Model of an ion on its carrier and first blue sideband: seventh level of a sector

A doublet (σz = ±1, σ₊ = σ₋† = |↑⟩⟨↓|) couples to an untruncated oscillator a. In units of a's quantum,
H = a†a + 2.5σz + 0.5(σ₊ + σ₋) + 0.8(a†σ₊ + aσ₋).
Enclose the seventh-lowest eigenvalue E among the states that H connects to |0,↑⟩ (no quanta).

Bounds are rounded outwards (lower ones down, upper ones up). Gaps come from the printed numbers.

aσ₋ annihilates |0,↑⟩, and σ₋ and a†σ₊ alternately generate |0,↑⟩, |0,↓⟩, |1,↑⟩, |1,↓⟩, |2,↑⟩, …. In this chain d(n) = ⟨n|H|n⟩ and β(n) = ⟨n−1|H|n⟩², counting sites from 0.
|j,↑⟩: d(2j) = j + 2.5, β(2j) = 0.64j.
|j,↓⟩: d(2j+1) = j − 2.5, β(2j+1) = 0.25.
Thus d = 2.5, −2.5, 3.5, −1.5, 4.5, −0.5, 5.5, 0.5, … and β = 0, 0.25, 0.64, 0.25, 1.28, 0.25, 1.92, 0.25, ….

For any weight q > 0, a link can lower the energy by at most qψ(n)² + (β/q)ψ(n−1)², by a completed square. So H ≥ diag R, with R(n) = d(n) − q(n) − β(n+1)/q(n+1) and q(0) = 0. For the tail, q(2j) = 0.8j and q(2j+1) = 0.8 give
R(2j) = j + 2.5 − 0.8j − 0.3125 = 0.2j + 2.1875,
R(2j+1) = j − 2.5 − 0.8 − 0.8 = j − 4.1.
Beyond site 13, R(n) ≥ R(15) = 2.9 ≥ x = 2.543, so there the pivots of H − x, eliminated inwards by p(n) = d(n) − x − β(n+1)/p(n+1), are at least q(n). From q(14) = 5.6, rounding down:
p(13): 0.957 − 4.48/5.6 → 0.157
p(12): 5.957 − 0.25/0.157 → 4.364
p(11): −0.043 − 3.84/4.364 → −0.923
p(10): 4.957 + 0.25/0.923 → 5.227
p(9): −1.043 − 3.2/5.227 → −1.656
p(8): 3.957 + 0.25/1.656 → 4.107
p(7): −2.043 − 2.56/4.107 → −2.667
p(6): 2.957 + 0.25/2.667 → 3.05
p(5): −3.043 − 1.92/3.05 → −3.673
p(4): 1.957 + 0.25/3.673 → 2.025
p(3): −4.043 − 1.28/2.025 → −4.676
p(2): 0.957 + 0.25/4.676 → 1.01
p(1): −5.043 − 0.64/1.01 → −5.677
p(0): −0.043 + 0.25/5.677 → 0.001
With six negative pivots, Sylvester's law of inertia allows at most six levels below x, so E ≥ 2.543.

Cutting the chain after site 13 can only raise each level (Ritz). At x = 2.546, rounding up:
p(13): 0.954 → 0.954
p(12): 5.954 − 0.25/0.954 → 5.692
p(11): −0.046 − 3.84/5.692 → −0.72
p(10): 4.954 + 0.25/0.72 → 5.302
p(9): −1.046 − 3.2/5.302 → −1.649
p(8): 3.954 + 0.25/1.649 → 4.106
p(7): −2.046 − 2.56/4.106 → −2.669
p(6): 2.954 + 0.25/2.669 → 3.048
p(5): −3.046 − 1.92/3.048 → −3.675
p(4): 1.954 + 0.25/3.675 → 2.023
p(3): −4.046 − 1.28/2.023 → −4.678
p(2): 0.954 + 0.25/4.678 → 1.008
p(1): −5.046 − 0.64/1.008 → −5.68
p(0): −0.046 + 0.25/5.68 → −0.001
Seven are negative, so E < 2.546.

Likewise, with more digits and enough sites to converge, for levels 1 to 8:
level | uncoupled | lower | upper
1 | −2.5 | −2.6570 | −2.6569
2 | −1.5 | −1.7547 | −1.7546
3 | −0.5 | −0.8498 | −0.8496
4 | 0.5 | 0.0576 | 0.0577
5 | 1.5 | 0.9672 | 0.9673
6 | 2.5 | 1.8789 | 1.8790
7 | 2.5 | 2.5440 | 2.5441
8 | 3.5 | 2.7926 | 2.7927
Levels 7 and 8 stay at least 0.248 apart.

Levels 6 to 8 have the mean spacing D ≈ 0.457. Each row is a separate certificate, whose pivots keep more digits than the worked ones.
last site kept | lower (pivots) | upper (chain cut there) | gap/D | time
6 | −1.10 (tail) | 5.82 | 15 | 6 ms
7 | −0.10 (tail) | 4.75 | 11 | 5 ms
8 | −0.10 (tail) | 4.75 | 11 | 4 ms
10 | 0.90 (tail) | 3.65 | 6.0 | 8 ms
11 | 1.90 (tail) | 2.55 | 1.4 | 3 ms
13 | 2.5440291989 | 2.5440291990 | 2.2e-10 | 3 ms
(tail): set by the least R further out.

The uncertified eigenvector's largest weight is 99% on |0,↑⟩, with ⟨a†a⟩ ≈ 0.00490 and ⟨σz⟩ ≈ 0.985.